Lower bounds from smaller clusters, for charges (−1, +6, −2, −3) of masses (5, 3, 1.5, 1) in a plane

Four point charges move in a continuous plane, with H = Σ pᵢ²/2mᵢ + Σᵢ<ⱼ qᵢqⱼ/rᵢⱼ and ħ = 1. Particles 1 to 4 have charges −1, +6, −2, −3 and masses 5, 3, 1.5, 1. E is the bottom of the spectrum, at zero total momentum. Labels such as 12 name groups of particles. Bound E by splitting H.

Bounds are rounded outwards (lower ones down, upper ones up). Gaps, and percentages of them, come from the printed numbers.

If H is split into pieces, E is at least the sum of their ground energies. An attraction −g/r with kinetic energy νk²/2, where the momentum k is conjugate to the separation, has the ground energy −2g²/ν. An isolated pair has ν = 1/mᵢ + 1/mⱼ:
attracting pairs | g | ν | energy alone
12 | 6 | 8/15 | −135
23 | 12 | 1 | −288
24 | 18 | 4/3 | −486

Drop the repulsions (13, 14, 34) and divide each particle's kinetic energy equally among its attractions. Rounded down, the pairs get ν₁₂ = 0.3111; ν₂₃ = 7/9; ν₂₄ = 10/9, so E ≥ −2[36/0.3111 + 144/(7/9) + 324/(10/9)] ≥ −1185.0. Better, particle 2 gives 0.5 to 12, 0.2 to 23 and 0.3 to 24. Then ν₁₂ = 11/30; ν₂₃ = 11/15; ν₂₄ = 1.1, and E ≥ −2[36/(11/30) + 144/(11/15) + 324/1.1] ≥ −1178.2.

At zero total momentum p₁ can be eliminated, and any combination Σcₙpₙ with cⱼ − cᵢ = 1 (and c₁ = 0) is conjugate to the separation of i and j. A semidefinite program picks
k₁₂ = p₂ + 0.772p₃ + 0.834p₄, ν₁₂ = 0.45
k₂₃ = −0.207p₂ + 0.793p₃ − 0.08p₄, ν₂₃ = 0.946
k₂₄ = −0.179p₂ − 0.029p₃ + 0.821p₄, ν₂₄ = 1.304
To three decimals, Σνk² is 0.532p₂² + 0.864p₃² + 1.198p₄² + 0.398p₂·p₃ + 0.399p₂·p₄ + 0.397p₃·p₄, and twice the kinetic energy is 0.533p₂² + 0.867p₃² + 1.2p₄² + 0.4p₂·p₃ + 0.4p₂·p₄ + 0.4p₃·p₄. Unrounded, the latter minus the former is positive semidefinite. So E ≥ −2[36/0.45 + 144/0.946 + 324/1.304] ≥ −961.4.

A triple can also keep part of a repulsion. Each takes a positive part of the kinetic form, which fixes its three ν (rounded here, with their shares of the isolated values; the rest of each is spent in triples that lack that pair). Its energy is at least inf (hφ)/φ for its Hamiltonian h and any φ > 0 (Barta). Here log φ is a polynomial of 255 terms in compactified distances, and Bernstein expansions verify the infimum. With optimized shares:
123: potential −2.4/r₁₂ − 3.36/r₂₃ + 2/r₁₃, with ν₁₂ = 0.2176 (41%), ν₂₃ = 0.3067 (31%), ν₁₃ = 0.1878 (22%). Its pair 23 alone would have −73.62, and the triple is above −86.72.
124: potential −3.6/r₁₂ − 6.48/r₂₄ + 3/r₁₄, with ν₁₂ = 0.2862 (54%), ν₂₄ = 0.4899 (37%), ν₁₄ = 0.3888 (32%). Its pair 24 alone would have −171.4, and the triple is above −189.13.
234: potential −8.64/r₂₃ − 11.52/r₂₄ + 6/r₃₄, with ν₂₃ = 0.6864 (69%), ν₂₄ = 0.8421 (63%), ν₃₄ = 0.9831 (59%). Its pair 24 alone would have −315.2, and the triple is above −378.95.
So E ≥ −86.72 − 189.13 − 378.95 ≥ −654.8.

From above, 200 correlated Gaussians give E ≤ −641.2, in ball arithmetic. Relative to that energy:
pieces | E ≥ | gap | seconds
pairs, equal shares | −1185.0 | 85% | –
pairs, tuned shares | −1178.2 | 84% | –
pairs, mixed momenta | −961.4 | 50% | 0.03
triples | −654.8 | 2.1% | 180
Thus −654.8 ≤ E ≤ −641.2, from the row for triples. Triples close 96% of the gap that pairs leave.

The rest is uncertified. The triples' own trial energies add up to −650.0, so up to about 35% of their gap comes from bounding them, and the rest from the splitting. With the repulsions dropped, the best triples would give about −953. In the Gaussian state the repulsion is 39.6 (13), 65.7 (14) and 137 (34), or 76% of the pairs' gap of 320.2. Each triple's mean in that state exceeds its bound. The last column is the loss, relative to |E|, of the best splitting without that triple and its copies.
triple | mean | excess, over all copies | loss without it
123 | −83.02 | 3.70 | 6.9%
124 | −184.39 | 4.74 | 12%
234 | −373.83 | 5.12 | 25%

The relaxations' optimal ⟨1/r⟩, beside the Gaussian state's:
pairs | coupling | pairs' optimum | triples' optimum | Gaussians
12 | −6 | 53.3 | 34 | 33.0
13 | +2 | dropped | 19 | 19.8
14 | +3 | dropped | 21 | 21.9
23 | −12 | 50.7 | 37 | 37.5
24 | −18 | 55.2 | 49 | 48.7
34 | +6 | dropped | 22 | 22.8